Exactly solvable pieces for the mixed-spin (1, 1/2) Heisenberg model on a modulated square lattice, J = (2/3, 1, −1/2)

Spins 1 (A, B and D sites) and 1/2 (C sites) sit on an infinite square lattice with a periodic pattern of couplings. Its 2D cell has eight sites (A1 to A4, B, C1, C2, D), and B(−1,0) is B shifted by (−1,0) cells. Each cell's 16 bonds form three symmetry classes:
class 1, J₁ = 2/3: A1–B, A2–B, A3–B, A4–B(−1,0) (making four-arm stars)
class 2, J₂ = 1: A1–C1, A1–C2(0,1), A2–C1, A2–C2, A3–C1(1,0), A3–C2, A4–C1, A4–C2(−1,1) (making a connected net)
class 3, J₃ = −1/2: A1–D, A2–D(0,−1), A3–D(1,−1), A4–D (making four-arm stars)
H = Σ J Sᵢ·Sⱼ counts each bond once, with ħ = 1. Bound the ground-state energy per site, e.

Decimal bounds are rounded outwards (lower ones down, upper ones up). Gaps and percentages come from the printed numbers.

Let cₖ be the mean of ⟨S·S⟩ over class k. The classes have 1/2, 1 and 1/2 bonds per site, so e = (1/3)c₁ + c₂ − (1/4)c₃. An operator inequality on a small piece, averaged over its symmetry copies, constrains c₁, c₂ and c₃ in any state. Minimizing e under such constraints gives a lower bound. A piece's sites are numbered as listed, and a sum of spins shares its letter with its quantum number.

Single bonds allow −2 ≤ c₁, c₃ ≤ 1 for spins 1 and 1 and −1 ≤ c₂ ≤ 1/2 for spins 1/2 and 1, so e ≥ −23/12, with the optimum c = (−2, −1, 1).

Stars.
(a) On the four-arm star {C1, A1, A2, A4, A3(−1,0)}, K = S₂+S₃+S₄+S₅ and T = S₁+K give S₁·K = (1/2)T(T+1) − (1/2)K(K+1) − 3/8, with minimum −5/2 at (K, T) = (4, 7/2) (next −2 at (3, 5/2), then −3/2 at (2, 3/2)). Its four bonds of class 2 give 4c₂ ≥ −5/2, which the last optimum's −4 violates.
(b) On the four-arm star {B, A1, A2, A3, A4(1,0)}, K = S₂+S₃+S₄+S₅ and T = S₁+K give S₁·K = (1/2)T(T+1) − (1/2)K(K+1) − 1, with minimum −5 at (K, T) = (4, 3) (next −4 at (3, 2), then −3 at (2, 1)). Its four bonds of class 1 give 4c₁ ≥ −5, which the last optimum's −8 violates.
By c₃ ≤ 1, (a) and (b), e = (1/4)(−c₃) + (1/4)(4c₂) + (1/12)(4c₁) ≥ −1/4 − 5/8 − 5/12 = −31/24, now at c = (−5/4, −5/8, 1).

Complete multipartite pieces.
(c) On the square {C1, B, A1, A2} (opposite corners first), K = S₁+S₂, L = S₃+S₄ and T = K+L give K·L = (1/2)T(T+1) − (1/2)L(L+1) − (1/2)K(K+1), with minimum −9/2 at (K, L, T) = (3/2, 2, 1/2) (next −3 at (3/2, 2, 3/2)). Its bonds 2–3, 2–4 (class 1) and 1–3, 1–4 (class 2) give 2c₁ + 2c₂ ≥ −9/2, which the last optimum's −15/4 satisfies.
They gain nothing, as c = (−5/4, −5/8, 1) still satisfies both inequalities kept for these pieces. The other is 2c₂ + 2c₃ ≥ −9/2, from equal weights on the square {C1, D, A1, A4} (opposite corners first).

Trial states give upper bounds.
Put B, C1 and C2 down and A1, A2, A3, A4 and D up in every cell. Then 4 of 4, 8 of 8 and 0 of 4 bonds are antiparallel, so c = (−1, −1/2, 1) and e ≤ −13/12 < −1.0833.
On each antiparallel bond, with i up and j down, now apply exp(−2iθ SˣᵢSʸⱼ), and write s = sin θ, u = cos θ. These gates commute, and a partner of spin S shortens a site's mean spin by u^(2S). Summing 2S over a site's partners gives m = 4 (A1, A2, A3, A4), 8 (B, C1, C2) and 0 (D). With g = uᵐ⁻¹, a gated bond's ⟨S·S⟩ is multiplied by gᵢgⱼ + s(gᵢ + gⱼ), and any other's by u^(2S) for each partner that its ends don't share:
  c₁ = −u¹⁰ − su³ − su⁷
  c₂ = −(1/2)u¹⁰ − (1/2)su³ − (1/2)su⁷
  c₃ = u⁴
At s = 0.16, c ≈ (−1.1784, −0.5892, 0.9495) and e ≤ −1.2193.

Each row keeps the pieces above it, except in the last column. Gaps run from the exact fractions above to the −1.2193 of the gated state, relative to its magnitude.
pieces added | inequalities kept for these pieces (the strongest for each left side) | e ≥ | gap | e ≥ from these and single bonds
single bonds | 6 | −1.9167 | 57% | −1.9167
stars | 10 | −1.2917 | 5.9% | −1.2917
complete multipartite pieces | 2 | −1.2917 | 5.9% | −1.6667
The last column also rests on:
  for complete multipartite pieces, e = (2/3)c₂ + (1/4)(−c₃) + (1/6)(2c₁ + 2c₂) ≥ −2/3 − 1/4 − 3/4 = −5/3
Of the inequalities kept in all rows together, eight aren't printed above, as no bound in the table needs them.

So −1.2917 ≤ e ≤ −1.2193. The gated state leaves slack 0.0505 in c₃ ≤ 1, 0.1432 in (a) and 0.2864 in (b). Multiplied by 1/4, 1/4 and 1/12, that is 17%, 49% and 33% of the gap of 0.0724 (99% in all, owing to rounding). With e ≤ −1.2193, single bonds and the lettered inequalities force −1.250 ≤ c₁ ≤ −1.032; −0.625 ≤ c₂ ≤ −0.552; c₃ ≥ 0.710. Separable pairs have c₁ ≥ −1 and c₂ ≥ −1/2, so there are entangled bonds in classes 1 and 2.